Quantum free energy of scalar vibrations on a three-dimensional net with coordination 4 and 5 at T = 1/2

The infinite net has sites A, B, C and D in each cell (r₁,r₂,r₃). The bonds are A–B, A–C, A–C(0,−1,0), A–C(0,0,−1), B–C(−1,0,0), B–D, B–D(0,−1,0), B–D(0,−1,−1), C–D and their translates, where a bare letter means cell 0. Each site has one displacement u, with mass 1 and a pinning energy (1/2)u². Bonds have energy ½κ(u − u′)², with κ = 1 on every bond. With ħ and Boltzmann's constant 1, bound W, the excess of the quantum over the classical free energy per mode.

Bounds are rounded outwards (lower ones down, upper ones up), and the gaps between them come from the printed numbers. The factor by which the site weights grow is rounded up to a multiple of 1/2.

W is the mean of g = T ln(sinh y/y), y = √x, over the eigenvalues x = ω² of D, the matrix of force constants. As a sum of T ln(1 + x/ν²) over Matsubara frequencies ν, g(x) has derivatives of alternating sign. The absolute entries of D map the site weights (3, 4, 4, 3) to (31, 40, 40, 31), at most 21/2 times as much, so x ≤ 21/2, and pinning gives x ≥ 1.

Summing the squares in a row of Dᵏ gives the diagonal of D²ᵏ.
At A and D, D²: 5² + 4×1² = 29; D⁴: 29² + 4×11² + 2×2² + 12×1² = 1345; D⁶: 189² + 101² + 2×100² + 99² + 2×32² + 4×17² + 8×16² + 4² + 4×3² + 6×2² + 20×1² = 81071.
At B and C, D²: 6² + 5×1² = 41; D⁴: 41² + 12² + 4×11² + 2×2² + 12×1² = 2329; D⁶: 302² + 117² + 101² + 2×100² + 99² + 2×34² + 12×17² + 4² + 4×3² + 12×2² + 16×1² = 150791.

For k = 0, 1, …, the moments mₖ = ⟨xᵏ⟩ begin 1, 11/2, 35, 491/2, 1837, 28731/2, 115931, 1915869/2. The means of (21/2 − x)xᵏ begin 5, 91/4, 122, 2963/4, 4923, 139627/4. Those of (x − 1)xᵏ begin 9/2, 59/2, 421/2, 3183/2, 25057/2, 203131/2, and with both factors 71/4, 397/4, 2475/4, 16729/4.

A Gauss, Radau or Lobatto rule replaces the spectrum by a few weighted nodes with the same moments up to order K, fixing none, one or both ends of x's range as nodes. The others are the roots of a polynomial that is orthogonal under the weight which vanishes at those ends. The rule integrates a Hermite interpolant of g, whose remainder has one sign, so rules with a node at 1 give lower bounds and the others upper bounds.
K = 1: Lobatto gives (10/19) g(1) + (9/19) g(21/2) ≈ 0.042 + 0.324, so W ≥ 0.366.
   Gauss gives g(11/2), so W ≤ 0.396.
K = 2: Radau gives (19/100) g(1) + (81/100) g(59/9) ≈ 0.0153 + 0.3730, so W ≥ 0.3883.
   Radau gives (100/119) g(91/20) + (19/119) g(21/2) ≈ 0.2808 + 0.1094, so W ≤ 0.3902.
K = 3: Lobatto gives 0.11939 g(1) + 0.78758 g(397/71) + 0.09303 g(21/2) ≈ 0.009637 + 0.315819 + 0.063726, so W ≥ 0.38918.
   Gauss, from the roots of 19x² − 212x + 501, gives 0.518100 g(3.39807) + 0.481900 g(7.75983) ≈ 0.132961 + 0.256421, so W ≤ 0.38939.
K = 4: Radau, from the roots of 11x² − 136x + 377, gives (1/18) g(1) + 0.5714271 g((68 − 3√53)/11) + 0.37301737 g((68 + 3√53)/11) ≈ 0.0044844 + 0.1775654 + 0.2072733, so W ≥ 0.389323.
   Radau, from the roots of 1479x² − 14852x + 31489, gives 0.414912 g(3.04124) + 0.5444692 g(7.000683) + 0.040619 g(21/2) ≈ 0.096175 + 0.265343 + 0.027824, so W ≤ 0.389342.

Gaps are relative to the last row's midpoint, W ≈ 0.389.
K | W ≥ | W ≤ | gap/W
5 | 0.3893306 | 0.3893331 | 0.00064%
6 | 0.38933208 | 0.38933237 | 7.5×10⁻⁵%
These rules and 16 exact moments took 0.1 s. The Wigner–Kirkwood series begins 11/24 − 7/72 + 491/11340 − 1837/75600 ≈ 0.3801. At K = 6, knowing only x ≤ 21 gives W ≤ 0.38933260, and having no ceiling W ≤ 0.38933303, which multiply the gap by 1.8 and 3.3. A floor of 0 in place of 1 gives W ≥ 0.38933198, which multiplies it by 1.3.

Doubling the mass of every A changes the moments to 1, 39/8, 469/16, 6333/32, 91249/64, …, and K = 6 then gives 0.34785407 ≤ W′ ≤ 0.34785442. The reduced isotopic partition-function ratio r per A has ln r = 4(W − W′)/T, so 0.3318212 ≤ ln r ≤ 0.3318264, where Bigeleisen and Mayer's first-order formula gives 0.417.